First stop band of a dielectric stack of six layers

An infinite stack of period 1 has thicknesses d = 0.3, 0.15, 0.3, 0.05, 0.05 and 0.15 and permittivities ε = 1, 2.25, 5, 6, 1 and 2.25. Let ν be the period over the vacuum wavelength, and λ = (2πν)². At normal incidence −(p u′)′ = λ w u, with p = 1 and w = ε. Bound the edges ν₁ and ν₂ of the first gap.

Bounds are rounded outwards (lower ones down, upper ones up). Percentages come from the printed numbers, and those after “at least” are rounded down.

The edges are the two lowest antiperiodic eigenvalues λⱼ = 1/xⱼ, and by Hadamard's theorem the period's transfer matrix has (2 + tr T)/4 = Π(1 − λxⱼ). A layer with r = d/p, m = wd and φ² = λrm multiplies (u, pu′) by [[cos φ, r sin φ/φ], [−λm sin φ/φ, cos φ]]. The running product T is a power series with exact rational coefficients, shown here cut short and rounded:

through layer | r | m | T₁₁ | T₁₂ | T₂₁ | T₂₂
1 | 0.3 | 0.3 | 1 − 0.045λ + 0.0003375λ² | 0.3 − 0.0045λ | −0.3λ + 0.0045λ² | 1 − 0.045λ + 0.0003375λ²
2 | 0.15 | 0.3375 | 1 − 0.11531λ + 0.0026380λ² | 0.45 − 0.020109λ | −0.6375λ + 0.030129λ² | 1 − 0.17156λ + 0.0039564λ²
3 | 0.3 | 1.5 | 1 − 0.53156λ + 0.060403λ² | 0.75 − 0.19533λ | −2.1375λ + 0.45904λ² | 1 − 1.0716λ + 0.13178λ²
4 | 0.05 | 0.3 | 1 − 0.64594λ + 0.087618λ² | 0.8 − 0.25466λ | −2.4375λ + 0.63529λ² | 1 − 1.3041λ + 0.19899λ²
5 | 0.05 | 0.05 | 1 − 0.76906λ + 0.12024λ² | 0.85 − 0.32088λ | −2.4875λ + 0.67065λ² | 1 − 1.3453λ + 0.21337λ²
6 | 0.15 | 0.3375 | 1 − 1.1675λ + 0.24356λ² | 1 − 0.54546λ | −2.825λ + 0.99602λ² | 1 − 1.6575λ + 0.35825λ²

The full, unrounded product has
(2 + tr T)/4 ≈ 1 − 0.70625 λ + 0.150452 λ² − 0.0128022 λ³ + 0.000584052 λ⁴ − 1.65790×10⁻⁵ λ⁵ + …

The xⱼ are the Green's operator's eigenvalues, all positive, and Newton's identities give its traces sₙ = Σ xⱼⁿ:
s₁ = Σr Σm/4 = 1×2.825/4 = 0.70625
s₂ ≈ 0.70625 s₁ − 0.150452 × 2 ≈ 0.197885
s₃ ≈ 0.70625 s₂ − 0.150452 s₁ + 0.0128022 × 3 ≈ 0.0719062
s₄ ≈ 0.70625 s₃ − 0.150452 s₂ + 0.0128022 s₁ − 0.000584052 × 4 ≈ 0.0277169
s₅ ≈ 0.70625 s₄ − 0.150452 s₃ + 0.0128022 s₂ − 0.000584052 s₁ + 1.65790×10⁻⁵ × 5 ≈ 0.0109604

Since x₁ ≤ s₁, ν₁ ≥ 0.189 (Lyapunov, Krein). The ratio sₙ/sₙ₋₁ bounds x₁ from below, being a weighted mean of the xⱼ. Likewise the roots of (s₃ − xs₂)(s₅ − xs₄) = (s₄ − xs₃)² are Ritz values, and bound x₁ and x₂ from below. From these s₂ to s₅, x² − 0.55967x + 0.063305 ≈ 0, so x₁ ≥ 0.40232 and x₂ ≥ 0.157. Each leaves less of s₅ for the other: x₁⁵ + x₂⁵ ≤ s₅, with x₂ ≤ x₁, gives x₁ ≤ 0.40477 and x₂ ≤ 0.212. The exact traces confirm all four. Without rounding, in terms of ν = 1/(2π√x), and ending at other traces, against a true gap of about 0.124083 (uncertified, from the roots of 2 + tr T):

last trace | ν₁ | ν₂ | share of the gap proved
1 | ≥ 0.189 | ≥ 0.267 | none
2 | [0.238, 0.301] | ≥ 0.283 | none
3 | [0.246, 0.265] | ≥ 0.296 | 25.0%
4 | [0.2491, 0.2547] | [0.313, 0.606] | 47.0%
5 | [0.25016, 0.25092] | [0.346, 0.402] | 76.6%
6 | [0.250364, 0.250426] | [0.367, 0.379] | 93.9%
7 | [0.2503830, 0.2503875] | [0.3732, 0.3751] | 99.0%
8 | [0.2503843, 0.2503847] | [0.37427, 0.37457] | 99.8%
9 | [0.2503844, 0.2503846] | [0.374435, 0.374483] | 99.97%

Nine traces take 15 ms and forbid 0.2503846 < ν < 0.374435, a band 40% as wide as its central frequency. By their upper bounds, the two edges supply at least 57% and 25% of s₁, and 91% and 8.1% of s₃. The travel time is Σ√(rm) ≈ 0.300 + 0.225 + 0.671 + 0.122 + 0.0500 + 0.225, so Bragg's condition gives ν ≈ 0.314, inside the gap.